The one-dimensional soft-Coulomb model of [Li–H–Li]³⁺

Four electrons on a continuous line repel by w(r) = 1/√(r² + 1), in atomic units. Fixed nuclei of charges 3, 1 and 3 at x = −2.5, 0.5 and 2.5 attract each with v(x) = −3/√((x + 2.5)² + 1) − 1/√((x − 0.5)² + 1) − 3/√((x − 2.5)² + 1). E is the lowest triplet, and E′ the second triplet. Nuclear repulsion is not included.

Bounds, including those on v and orbital energies, are rounded outwards (lower ones down, upper ones up). Gaps come from the printed numbers.

Cutting the line at ±10 with Neumann conditions can only lower E, and v ≥ −0.741 outside. With one, two, three or four electrons out there, their repulsion dropped and the rest bounded as below, the energy is at least −9.049 − 0.741 = −9.790, −6.549 − 2 × 0.741 = −8.031, −3.485 − 3 × 0.741 = −5.708 or −4 × 0.741 = −2.964. So a lower bound for |x| < 10 holds on the whole line, up to −9.790.

At the nuclei, v(−2.5) = −3 − 1/√10 − 3/√26 = −3.905, v(0.5) = −3/√10 − 1 − 3/√5 = −3.290 and v(2.5) = −3/√26 − 1/√5 − 3 = −4.036. Inside the cuts, orbitals 1 to 5 have energies of at least −3.485, −3.302, −2.804, −2.333, −1.921. Dropping w gives E ≥ −2 × 3.485 − 3.302 − 2.804 = −13.076.

A preliminary trial state gives E ≤ −10.59. Bazley's inequality w ≥ P[P(w + c)⁻¹P]⁻¹P − c holds for any projection P and shift c > 0. If P keeps the orbital products with energy under the cutoff −10.59 + 6c, all others stay at or above −10.59, and a finite matrix gives the bound. Projected singly, the pairs in the orbitals (1,1,2,3), even or odd under exchange, would trade means for harmonic means:
pair | number | ⟨w⟩ | 1/⟨1/(w + 0.1)⟩ − 0.1
(1,1) even | 1 | 0.734 | 0.658
(1,2) odd | 1.5 | 0.280 − 0.029 ≈ 0.251 | 0.236
(1,2) even | 0.5 | 0.280 + 0.029 ≈ 0.309 | 0.259
(1,3) odd | 1.5 | 0.530 − 0.089 ≈ 0.441 | 0.389
(1,3) even | 0.5 | 0.530 + 0.089 ≈ 0.619 | 0.495
(2,3) odd | 1 | 0.412 − 0.053 ≈ 0.359 | 0.308
First order is about −13.076 + 0.734 + 1.5 × 0.251 + 0.5 × 0.309 + 1.5 × 0.441 + 0.5 × 0.619 + 0.359 ≈ −10.481. The cutoff −9.99 keeps 116 triplets and gives −10.610. The best trial state's main configurations in the first eight orbitals have these uncertified weights.
orbitals | energy | in that matrix's lowest state | in the best trial state
(1,1,2,3) | −2 × 3.485 − 3.302 − 2.804 = −13.076 | 0.8509 | 0.8488
(1,1,2,4) | −2 × 3.485 − 3.302 − 2.333 = −12.605 | 0.0700 | 0.0693
(1,1,2,5) | −2 × 3.485 − 3.302 − 1.921 = −12.193 | 0.0220 | 0.0219
(1,2,3,4) | −3.485 − 3.302 − 2.804 − 2.333 = −11.924 | 0.0148 | 0.0151
(1,2,3,3) | −3.485 − 3.302 − 2 × 2.804 = −12.395 | 0.0101 | 0.0092
(1,2,2,4) | −3.485 − 2 × 3.302 − 2.333 = −12.422 | 0.0080 | 0.0080
(1,1,3,4) | −2 × 3.485 − 2.804 − 2.333 = −12.107 | 0.0077 | 0.0078
all others | – | 0.0165 | 0.0199

Rayleigh–Ritz with walls at ±10 gives upper bounds, and gaps are relative to w's effect, 2.48.
c | cutoff | Neumann states | lower | upper | gap | time
0.1 | −9.99 | 116 | −10.610 | −10.594 | 0.65% | 90 ms
0.3 | −8.79 | 373 | −10.6011 | −10.5964 | 0.19% | 0.19 s
0.5 | −7.59 | 924 | −10.5989 | −10.5969 | 0.081% | 0.61 s
So −10.5989 ≤ E ≤ −10.5969. The trial state has ⟨Σw⟩ ≈ 2.36 and largest natural occupations 1.980, 1.010, 0.988, 0.018, with 1.27, 1.00 and 1.73 electrons nearest to x = −2.5, 0.5 and 2.5.

The same method encloses the other state.
state | bound without w (inside the cuts) | main orbitals and weight | lower | upper | minus E
second triplet | −12.893 | (1,2,2,3), 87% | −10.5222 | −10.5200 | [0.0747, 0.0789]

Moving the three nuclei gives:
spacings | nuclear repulsion | that plus E | E′ − E
2, 1 | 3w(1) + 3w(2) + 9w(3) = 6.3090 | [−5.8906, −5.8880] | [0.3374, 0.3431]
2.5, 1.5 | 3w(1.5) + 3w(2.5) + 9w(4) = 4.9611 | [−6.3373, −6.3323] | [0.1644, 0.1752]
3, 2 | 3w(2) + 3w(3) + 9w(5) = 4.05537 | [−6.5436, −6.5415] | [0.0747, 0.0789]
3.5, 2.5 | 3w(2.5) + 3w(3.5) + 9w(6) = 3.4179 | [−6.6442, −6.6396] | [0.0162, 0.0257]
4.5, 3.5 | 3w(3.5) + 3w(4.5) + 9w(8) = 2.5913 | [−6.7471, −6.7419] | [0.0229, 0.0329]
The total falls at each step outwards.